Casimir bounds for a Heisenberg magnet on an infinite decorated chain of three sites per cell

Site i has spin sᵢ and spin vector Sᵢ (ħ = 1). H is the sum of h over all shifts of the site numbers by multiples of 3. Enclose the ground-state energy per cell, e₀, for
  (a) h = S₁·S₂ + S₁·S₃ + S₁·S₄, with all spins 3/2
  (b) h = 2S₁·S₂ + 2S₁·S₃ + S₁·S₄, with all spins 1/2
  (c) h = 3S₁·S₂ + 3S₁·S₃ + 2S₁·S₄, with all spins 1
  (d) h = S₁·S₂ + S₁·S₃ + 2S₁·S₄, with all spins 3/2

Bounds are rounded outwards (lower ones down, upper ones up). Percentages come from the rounded numbers as printed.

(a) Giving each term its own lowest eigenvalue, e₀ ≥ −45/4. Larger blocks can do better, and the addition of angular momenta solves some of them. Translates of a term count as the same term.

If the spins of two groups of sites add up to p ≥ q, the scalar product of their spin vectors is at least −q(p + 1). Allowing stars (a site with some of its neighbours), write h as the sum of the left sides in
  (1/2)S₁·(S₂ + S₃) ≥ −(1/2)·(3/2)·4 = −3
  (1/2)S₄·(S₁ + S₅ + S₆ + S₇) ≥ −(1/2)·(3/2)·7 = −21/4
The shared terms add up: 1/2 + 1/2 = 1 for S₁·S₂, S₁·S₃; (1/2)·2 = 1 for S₁·S₄. So e₀ ≥ −33/4 = −8.25.

For an upper bound, take the state, repeated every six sites, with
  S₅ + S₆ + S₇ (spin 9/2) and S₄ coupled to spin 3 down, with scalar product −33/4 and ⟨S₄ᶻ⟩ = 9/8, ⟨S₅ᶻ⟩ = ⟨S₆ᶻ⟩ = ⟨S₇ᶻ⟩ = −11/8
  S₂ᶻ = S₃ᶻ = 3/2
In a group of sites at its largest spin p, Sᵢ acts as sᵢ/p times the group's spin, and an inner bond gives sᵢsⱼ. The moments follow from a rule: if spins p and q are coupled to total spin S with Sᶻ = S, the first has the mean z component [S(S+1) + p(p+1) − q(q+1)]/(2S + 2). A bond between separate factors of the state gives ⟨Sᵢᶻ⟩⟨Sⱼᶻ⟩. Two cells give e₀ ≤ [(−11/8)·(3/2) + (−11/8)·(3/2) + (−11/8)·(9/8) − 11/4 − 11/4 − 11/4]/2 = −891/128 ≤ −6.9609.

Hence −8.25 ≤ e₀ ≤ −6.9609, a gap of 19% of the trial energy's depth below the spectrum's mean (at 0).

(b) Term by term, e₀ ≥ −15/4.

Allowing stars, write h as the sum of the left sides in
  (3/2)S₁·(S₂ + S₃) ≥ −(3/2)·(1/2)·2 = −3/2
  (1/2)S₄·(S₁ + S₅ + S₆ + S₇) ≥ −(1/2)·(1/2)·3 = −3/4
Here 3/2 + 1/2 = 2 for S₁·S₂, S₁·S₃; (1/2)·2 = 1 for S₁·S₄. So e₀ ≥ −9/4 = −2.25.

For an upper bound, take the state, repeated every six sites, with
  S₂ + S₃ (spin 1) and S₁ coupled to spin 1/2 up, with scalar product −1 and ⟨S₁ᶻ⟩ = −1/6, ⟨S₂ᶻ⟩ = ⟨S₃ᶻ⟩ = 1/3
  S₅ + S₆ (spin 1) and S₄ coupled to spin 1/2 down, with scalar product −1 and ⟨S₄ᶻ⟩ = 1/6, ⟨S₅ᶻ⟩ = ⟨S₆ᶻ⟩ = −1/3
Two cells give e₀ ≤ [2·(−1/2) + 2·(−1/2) + (−1/6)·(1/6) + 2·(−1/2) + 2·(−1/2) + (1/6)·(−1/6)]/2 = −73/36 ≤ −2.0277.

Hence −2.25 ≤ e₀ ≤ −2.0277, a gap of 11% of the trial energy's depth below the spectrum's mean (at 0). A ring of 12 sites gives −2.099 (uncertified).

(c) Term by term, e₀ ≥ −16.

Allowing stars, write h as the sum of the left sides in
  2S₁·(S₂ + S₃) ≥ −2·1·3 = −6
  S₄·(S₁ + S₅ + S₆ + S₇) ≥ −1·5 = −5
Here 2 + 1 = 3 for S₁·S₂, S₁·S₃; 1·2 = 2 for S₁·S₄. So e₀ ≥ −11.

For an upper bound, take the state, repeated every six sites, with
  S₂ + S₃ (spin 2) and S₁ coupled to spin 1 up, with scalar product −3 and ⟨S₁ᶻ⟩ = −1/2, ⟨S₂ᶻ⟩ = ⟨S₃ᶻ⟩ = 3/4
  S₅ + S₆ (spin 2) and S₄ coupled to spin 1 down, with scalar product −3 and ⟨S₄ᶻ⟩ = 1/2, ⟨S₅ᶻ⟩ = ⟨S₆ᶻ⟩ = −3/4
Two cells give e₀ ≤ [3·(−3/2) + 3·(−3/2) + 2·(−1/2)·(1/2) + 3·(−3/2) + 3·(−3/2) + 2·(1/2)·(−1/2)]/2 = −19/2 = −9.5.

Hence −11 ≤ e₀ ≤ −9.5, a gap of 16% of the trial energy's depth below the spectrum's mean (at 0). A ring of 9 sites gives −9.759.

(d) Term by term, e₀ ≥ −15.

Allowing stars, write h as the sum of the left sides in
  S₄·(S₁ + S₅ + S₆ + S₇) ≥ −(3/2)·7 = −21/2
Here 1·2 = 2 for S₁·S₄. So e₀ ≥ −21/2 = −10.5.

For an upper bound, take the state, repeated every six sites, with
  S₅ + S₆ + S₇ (spin 9/2) and S₄ coupled to spin 3 down, with scalar product −33/4 and ⟨S₄ᶻ⟩ = 9/8, ⟨S₅ᶻ⟩ = ⟨S₆ᶻ⟩ = ⟨S₇ᶻ⟩ = −11/8
  S₂ᶻ = S₃ᶻ = 3/2
Two cells give e₀ ≤ [(−11/8)·(3/2) + (−11/8)·(3/2) + 2·(−11/8)·(9/8) − 11/4 − 11/4 + 2·(−11/4)]/2 = −583/64 ≤ −9.1093.

Hence −10.5 ≤ e₀ ≤ −9.1093, a gap of 15% of the trial energy's depth below the spectrum's mean (at 0).